Ground-state bootstrap of a soft mode with two components

On the whole of ℝ², with ħ = 1, H = ½(p_x² + p_y²) + V and
  V = 0.25(x² + y²) + 0.5(x² + y²)² + 0.25x²y² + 0.1(x² + y²)³.
Bound the ground energy E₀ on both sides.

Bounds, including derived ones, are rounded outwards (lower ones down, upper ones up). Widths, growth factors and percentages come from the printed numbers, and keep two significant digits.

Expanded, V = 0.1x⁶ + 0.3x⁴y² + 0.3x²y⁴ + 0.1y⁶ + 0.5x⁴ + 1.25x²y² + 0.5y⁴ + 0.25x² + 0.25y². The ground state is invariant under y → −y, x → −x and (x, y) → (y, x). The partial derivatives of V are
  V_x = 0.6x⁵ + 1.2x³y² + 0.6xy⁴ + 2x³ + 2.5xy² + 0.5x
  V_y = 0.6x⁴y + 1.2x²y³ + 0.6y⁵ + 2.5x²y + 2y³ + 0.5y
Stationarity, ⟨[H, O]⟩ = 0, gives
  O = xp_x: ⟨p_x²⟩ = 0.6⟨x⁶⟩ + 1.2⟨x⁴y²⟩ + 0.6⟨x²y⁴⟩ + 2⟨x⁴⟩ + 2.5⟨x²y²⟩ + 0.5⟨x²⟩
So E₀ = ⟨ε⟩, with ε = 0.4x⁶ + 1.2x⁴y² + 1.2x²y⁴ + 0.4y⁶ + 1.5x⁴ + 3.75x²y² + 1.5y⁴ + 0.5x² + 0.5y².

Every state has ⟨O†O⟩ ≥ 0, and the ground state also has ⟨O†[H, O]⟩ ≥ 0, as O cannot lower its energy. For O = ∂_x + W, with a polynomial W, these are ⟨P⟩ ≥ 0 and ⟨N⟩ ≥ 0, where
  P = xV_x + W² − W_x, N = ½V_xx − 2WV_x + 0.5|∇W|², and likewise in the other variables.

From below:
  O = ∂_x + 1.43x + 0.383x³ + 0.45xy²: P₁ = 0.746689x⁶ + 1.5447x⁴y² + 0.8025x²y⁴ + 3.09538x⁴ + 3.787x²y² + 1.3959x² − 0.45y² − 1.43
  O = ∂_y + 1.43y + 0.45x²y + 0.383y³: P₂ = 0.8025x⁴y² + 1.5447x²y⁴ + 0.746689y⁶ + 3.787x²y² + 3.09538y⁴ − 0.45x² + 1.3959y² − 1.43
  ε − 0.5P₁ − 0.5P₂ = 0.0266555x⁶ + 0.0264x⁴y² + 0.0264x²y⁴ + 0.0266555y⁶ − 0.04769x⁴ − 0.037x²y² − 0.04769y⁴ + 0.02705x² + 0.02705y² + 1.43
This equals 1.43 + Σ vᵀGv, where the positive pivots of G's Gaussian elimination show that it is a sum of squares:
  v = (x³, x), G = [0.0266555, −0.023845; −0.023845, 0.02705], pivots ≈ 0.027, 0.0057
  v = (y³, x²y, y), G = [0.0266555, 0.0132, −0.023845; 0.0132, 0.0264, −0.0185; −0.023845, −0.0185, 0.02705], pivots ≈ 0.027, 0.020, 0.0035
Hence E₀ ≥ 1.43.

From above:
  O = ∂_x + 2.4x: N₃ = −2.88x⁶ − 5.76x⁴y² − 2.88x²y⁴ − 8.1x⁴ − 10.2x²y² + 0.3y⁴ + 0.6x² + 1.25y² + 3.13
  O = ∂_y + 2.4y: N₄ = −2.88x⁴y² − 5.76x²y⁴ − 2.88y⁶ + 0.3x⁴ − 10.2x²y² − 8.1y⁴ + 1.25x² + 0.6y² + 3.13
  −ε − 0.2N₃ − 0.2N₄ = 0.176x⁶ + 0.528x⁴y² + 0.528x²y⁴ + 0.176y⁶ + 0.06x⁴ + 0.33x²y² + 0.06y⁴ − 0.87x² − 0.87y² − 1.252
This equals −1.92 + Σ vᵀGv:
  v = (y², x², 1), G = [0.478, 0.474, −0.5595; 0.474, 0.474, −0.5575; −0.5595, −0.5575, 0.668], pivots ≈ 0.48, 0.0040, 0.011
  v = (xy², x³, x), G = [0.528, 0.264, −0.309; 0.264, 0.176, −0.207; −0.309, −0.207, 0.245], pivots ≈ 0.53, 0.044, 0.0015
  v = (y³, y), G = [0.176, −0.209; −0.209, 0.249], pivots ≈ 0.18, 8.1×10⁻⁴
Hence E₀ ≤ 1.92.

From above:
  O = ∂_x + 0.22x + 1.3x³ + 1.8xy²: P₅ = 2.29x⁶ + 5.88x⁴y² + 3.84x²y⁴ + 2.572x⁴ + 3.292x²y² − 3.3516x² − 1.8y² − 0.22
  O = ∂_x + 2x + 0.06x³ + 0.14xy²: N₆ = −0.072x⁸ − 0.312x⁶y² − 0.408x⁴y⁴ − 0.168x²y⁶ − 2.64x⁶ − 5.66x⁴y² − 3.1x²y⁴ − 6.5438x⁴ − 8.2756x²y² + 0.3098y⁴ + 1.36x² + 1.53y² + 2.25
  O = ∂_y + 0.22y + 1.8x²y + 1.3y³: P₇ = 3.84x⁴y² + 5.88x²y⁴ + 2.29y⁶ + 3.292x²y² + 2.572y⁴ − 1.8x² − 3.3516y² − 0.22
  O = ∂_y + 2y + 0.14x²y + 0.06y³: N₈ = −0.168x⁶y² − 0.408x⁴y⁴ − 0.312x²y⁶ − 0.072y⁸ − 3.1x⁴y² − 5.66x²y⁴ − 2.64y⁶ + 0.3098x⁴ − 8.2756x²y² − 6.5438y⁴ + 1.53x² + 1.36y² + 2.25
  −ε − 0.29P₅ − 0.382N₆ − 0.29P₇ − 0.382N₈ = 0.027504x⁸ + 0.18336x⁶y² + 0.311712x⁴y⁴ + 0.18336x²y⁶ + 0.027504y⁸ − 0.05562x⁶ − 0.67248x⁴y² − 0.67248x²y⁴ − 0.05562y⁶ + 0.135508x⁴ + 0.6631984x²y² + 0.135508y⁴ − 0.110016x² − 0.110016y² − 1.5914
This equals −1.624 + Σ vᵀGv:
  v = (y⁴, x²y², x⁴, y², x², 1), G = [0.027504, 0.00768, 0.00534, −0.02781, −0.0152, 0.00674; 0.00768, 0.247632, 0.00768, −0.15604, −0.156, 0.0785; 0.00534, 0.00768, 0.027504, −0.01524, −0.02781, 0.00674; −0.02781, −0.15604, −0.01524, 0.122028, 0.1120992, −0.055008; −0.0152, −0.156, −0.02781, 0.1120992, 0.122028, −0.055008; 0.00674, 0.0785, 0.00674, −0.055008, −0.055008, 0.0326], pivots ≈ 0.028, 0.25, 0.026, 0.0029, 0.0030, 0.0058
  v = (xy³, x³y, xy), G = [0.168, 0.0267, −0.165; 0.0267, 0.168, −0.165; −0.165, −0.165, 0.282], pivots ≈ 0.17, 0.16, 0.0023
Hence E₀ ≤ 1.624.

Give weight 1 to x and y and weight 3 to each momentum. Both conditions, for all O up to a total weight, and stationarity, for products of two such O, form a semidefinite program in the moments. Its least and greatest ⟨H⟩ bound E₀, and its duals are checked exactly. The width between the bounds is relative to the zero-point energy, E₀ − min V ≈ 1.44.

constraints | free moments | lower | upper | width | seconds
⟨V⟩ with position moments only | 5 | 0 | none | — | 0.01
weight 3, without ⟨O†[H, O]⟩ ≥ 0 | 5 | 1.4332 | none | — | 0.02
weight 3 (12 operators) | 7 | 1.4332 | 1.68 | 0.17 | 0.04
weight 4 (21 operators) | 12 | 1.4349 | 1.43861 | 0.0026 | 0.07
weight 5 (33 operators) | 18 | 1.437893 | 1.437990 | 6.7×10⁻⁵ | 0.09
weight 6 (51 operators) | 24 | 1.4379743 | 1.43797631 | 1.4×10⁻⁶ | 0.1
weight 7 (75 operators) | 33 | 1.43797606 | 1.43797607 | 6.9×10⁻⁹ | 0.3

Trial states give E₀ ≤ 1.4451 (Hartree product) and E₀ ≤ 1.43797607 (44 oscillator states a variable). The bootstrap's upper bound passes the first at weight 4.

With constraints left out at weight 4, each bound's distance from the opposite end of the best interval, [1.43797606, 1.43797607], grows by the factor in brackets:

restriction | lower | upper
momenta appear in no product | 1.4332 (×1.6) | 1.61 (×270)
no O above weight 3 mixes variables | 1.4332 (×1.6) | 1.55 (×180)
⟨O†O⟩ only without momenta | 0.50 (×300) | 1.85 (×650)
⟨O†[H, O]⟩ ≥ 0 only to weight 3, stationarity kept | 1.4334 (×1.5) | 1.43861 (×1.0)
⟨O†O⟩ only to weight 3 | 1.4332 (×1.6) | 1.68 (×380)

The same constraints bound other means. The further columns are uncertified.

mean of | certified at weight 4 | a loose optimum at weight 3, without ⟨O†[H, O]⟩ ≥ 0 | Hartree product state
x² | [0.2682, 0.2720] | 0.2690 | 0.27
x²y² | [0.0658, 0.0708] | 0.068 | 0.072
x⁴ | [0.201, 0.214] | 0.2188 | 0.20
p_x² | [0.9341, 0.9396] | 0.93 | 0.94

The loose optimum has ⟨x⁴⟩/⟨x²⟩² = 3.02, while the true ratio is in [2.71, 2.98]. The variance of x is at least 0.268, so the dipole sum rule makes its polarizability at least 4 × 0.268² ≥ 0.287. A Gaussian with variances 0.26 and 0.26 gives E₀ ≤ 1.4633, above the best upper bound by 1.8% of the zero-point energy.